Cutting a C₂₃H₁₇ cation with four hexagons into fragments: lower bounds in the Hubbard model

The neutral parent is C₂₃H₁₇, with the SMILES [CH2]c1ccc2ccc3cc(C=Cc4ccccc4)ccc3c2c1. Its 23 carbons, numbered in that order, have one π orbital each, and the 26 bonds are 1–2–…–18, 19–20–21–22–23, 2–23, 5–22, 8–21, 10–19 and 13–18. The Hamiltonian is H = −t Σ hᵢⱼ + U Σ nᵢ↑nᵢ↓, where hᵢⱼ = Σσ (c†ᵢσ cⱼσ + h.c.) hops along a bond. Here t = 1 and U = 8, so energies are in units of t.

We bound E₀, the lowest energy of this finite lattice model with 22 π electrons, using interacting pieces of at most six atoms.

Bounds are rounded outwards (lower ones down, upper ones up). Gaps and percentages come from the printed numbers.

From above, the best determinant found, which breaks spin symmetry with |n↑ − n↓| up to 0.94, gives −7.401 and a matrix-product state of bond dimension 300 gives E₀ ≤ −10.063, with a hopping energy of −17.0. For a lower bound, put xᵢ = nᵢ − 1 and qᵢ = xᵢ²/2. Since Σxᵢ = −1, the on-site terms equal 8Σqᵢ − 4, and any multiple μ(Σxᵢ + 1) can be subtracted. If H is cut into pieces, E₀ is at least the sum of their lowest eigenvalues, each taken over all electron numbers N and spins S (Anderson's bound).

Start with the bonds. Each term is shared equally among those of the 26 pieces that contain it. Here μ = −3.6, which leaves a constant of −0.4. Like pieces share a row.

piece | how many | N, S | energy ≥
−h₁₂ + 8q₁ + (8/3)q₂ + 3.6x₁ + 1.2x₂ | 1 | 2, 0 | −0.775
−h₂₃ + (8/3)q₂ + 4q₃ + 1.2x₂ + 1.8x₃ | 14 | 2, 0 | −0.953
−h₃₄ + 4(q₃ + q₄) + 1.8(x₃ + x₄) | 8 | 2, 0 | −0.829
−h₅,₂₂ + (8/3)(q₅ + q₂₂) + 1.2(x₅ + x₂₂) | 3 | 2, 0 | −1.071

So E₀ ≥ −0.4 − 0.775 − 14×0.953 − 8×0.829 − 3×1.071 = −24.362. The pieces' ground states disagree: ⟨q₃⟩ is 0.073 in {3, 4} but 0.094 in {2, 3} (the symmetry-averaged trial state has 0.055). Moving a little of a term to the piece where it contributes the higher energy raises the sum.

The next table tunes the shares, then adds a free-electron piece that spans the whole graph (its minimum is −Σ|one-electron levels|), and then lets overlapping pieces trade terms Sᵢ·Sⱼ, xᵢxⱼ and longer hops that cancel in the sum. Each entry has its own tuned μ. A piece that lies inside a larger one is dropped. A linking piece is a bond that those rings miss, with its neighbours if that makes at most six.

pieces | how many | atoms in each | equal | tuned | free piece | trades | gap/hopping energy | seconds
bonds | 26 | 2 | −24.30 | −24.24 | −22.05 | −22.05 | 71% | 5.4
stars (an atom and its neighbours) | 22 | 3–4 | −14.85 | −13.19 | −13.19 | −13.10 | 18% | 11
connected triples | 36 | 3 | −16.35 | −15.02 | −15.02 | −15.00 | 29% | 18
hexagons with linking pieces | 8 | 4–6 | −13.29 | −12.33 | −12.33 | −12.20 | 13% | 33
connected sets of four | 55 | 4 | −15.50 | −12.71 | −12.71 | −12.49 | 14% | 150
bonds with all their neighbours | 25 | 4–6 | −14.15 | −12.15 | −12.15 | −11.95 | 11% | 100

For the bonds with all their neighbours, the three steps remove 49%, 0% and 5% of the equal shares' gap.

Here is a whole certificate on the hexagons with linking pieces, with the shares from the column “tuned” rounded. Here μ = −2.5, which leaves a constant of −1.5. A piece's slack is its mean in the trial state less its bound.

piece | copies | N, S | energy ≥ | slack
−h₁₂ − 0.6h₂₃ − 0.4h₂,₂₃ + 8q₁ + 5.6q₂ + 1.9q₃ + 0.8q₂₃ + 2.5x₁ + 1.7x₂ + 0.7x₃ + 0.3x₂₃ | 1 | 3, 1/2 | −0.814 | 0.136
−0.4(h₂₃ + h₅,₂₂) − 0.6h₂,₂₃ − (h₃₄ + h₄₅ + h₂₂,₂₃) + 2.4q₂ + 6.1q₃ + 8q₄ + 3.9q₅ + 3.5q₂₂ + 7.2q₂₃ + 0.8x₂ + 1.8x₃ + 2.5x₄ + 1.1(x₅ + x₂₂) + 2.2x₂₃ | 1 | 6, 0 | −1.890 | 0.439
−(h₅₆ + h₆₇ + h₇₈ + h₂₁,₂₂) − 0.6(h₅,₂₂ + h₈,₂₁) + 4.1q₅ + 8(q₆ + q₇) + 3.8q₈ + 4.5(q₂₁ + q₂₂) + 1.4(x₅ + x₈ + x₂₂) + 2.5(x₆ + x₇) + 1.5x₂₁ | 1 | 5, 1/2 | −2.406 | 0.660
−(h₈₉ + h₁₉,₂₀ + h₂₀,₂₁) − 0.4h₈,₂₁ − 0.7h₉,₁₀ − 0.5h₁₀,₁₉ + 4.2q₈ + 7.1q₉ + 2.7q₁₀ + 6.2q₁₉ + 8q₂₀ + 3.5q₂₁ + 1.1x₈ + 2.3x₉ + x₁₀ + x₂₁ + 1.9x₁₉ + 2.5x₂₀ | 1 | 5, 1/2 | −2.027 | 0.476
−0.3h₉,₁₀ − 0.9h₁₀,₁₁ − 0.5h₁₀,₁₉ − 0.4h₁₁,₁₂ + 0.9q₉ + 5q₁₀ + 5.3q₁₁ + 1.3q₁₂ + 1.8q₁₉ + 0.2x₉ + 1.4x₁₀ + 1.5x₁₁ + 0.5x₁₂ + 0.6x₁₉ | 1 | 5, 1/2 | −0.861 | 0.242
−0.1(h₁₀,₁₁ + h₁₂,₁₃) − 0.2h₁₁,₁₂ + 0.3(q₁₀ + q₁₃) + 1.3(q₁₁ + q₁₂) + 0.1(x₁₀ + x₁₃) + 0.4x₁₁ + 0.3x₁₂ | 1 | 4, 0 | −0.167 | 0.045
−0.4(h₁₁,₁₂ + h₁₃,₁₄ + h₁₃,₁₈) − 0.9h₁₂,₁₃ + 1.4q₁₁ + 5.4q₁₂ + 4.9q₁₃ + 1.3(q₁₄ + q₁₈) + 0.6x₁₁ + 1.7x₁₂ + 1.4x₁₃ + 0.4(x₁₄ + x₁₈) | 1 | 4, 1 | −0.893 | 0.268
−0.6(h₁₃,₁₄ + h₁₃,₁₈) − (h₁₄,₁₅ + h₁₅,₁₆ + h₁₆,₁₇ + h₁₇,₁₈) + 2.8q₁₃ + 6.7(q₁₄ + q₁₈) + 8(q₁₅ + q₁₆ + q₁₇) + x₁₃ + 2.1(x₁₄ + x₁₈) + 2.5(x₁₅ + x₁₆ + x₁₇) | 1 | 6, 0 | −1.869 | 0.097

So E₀ ≥ −1.5 − 0.814 − 1.890 − 2.406 − 2.027 − 0.861 − 0.167 − 0.893 − 1.869 = −12.427. The slacks add up to 2.363, which is this certificate's gap up to rounding, and 28% of that lies in the piece on {5, 6, 7, 8, 21, 22}. The best entry in the table of all the cuts gives −11.95 ≤ E₀ ≤ −10.063.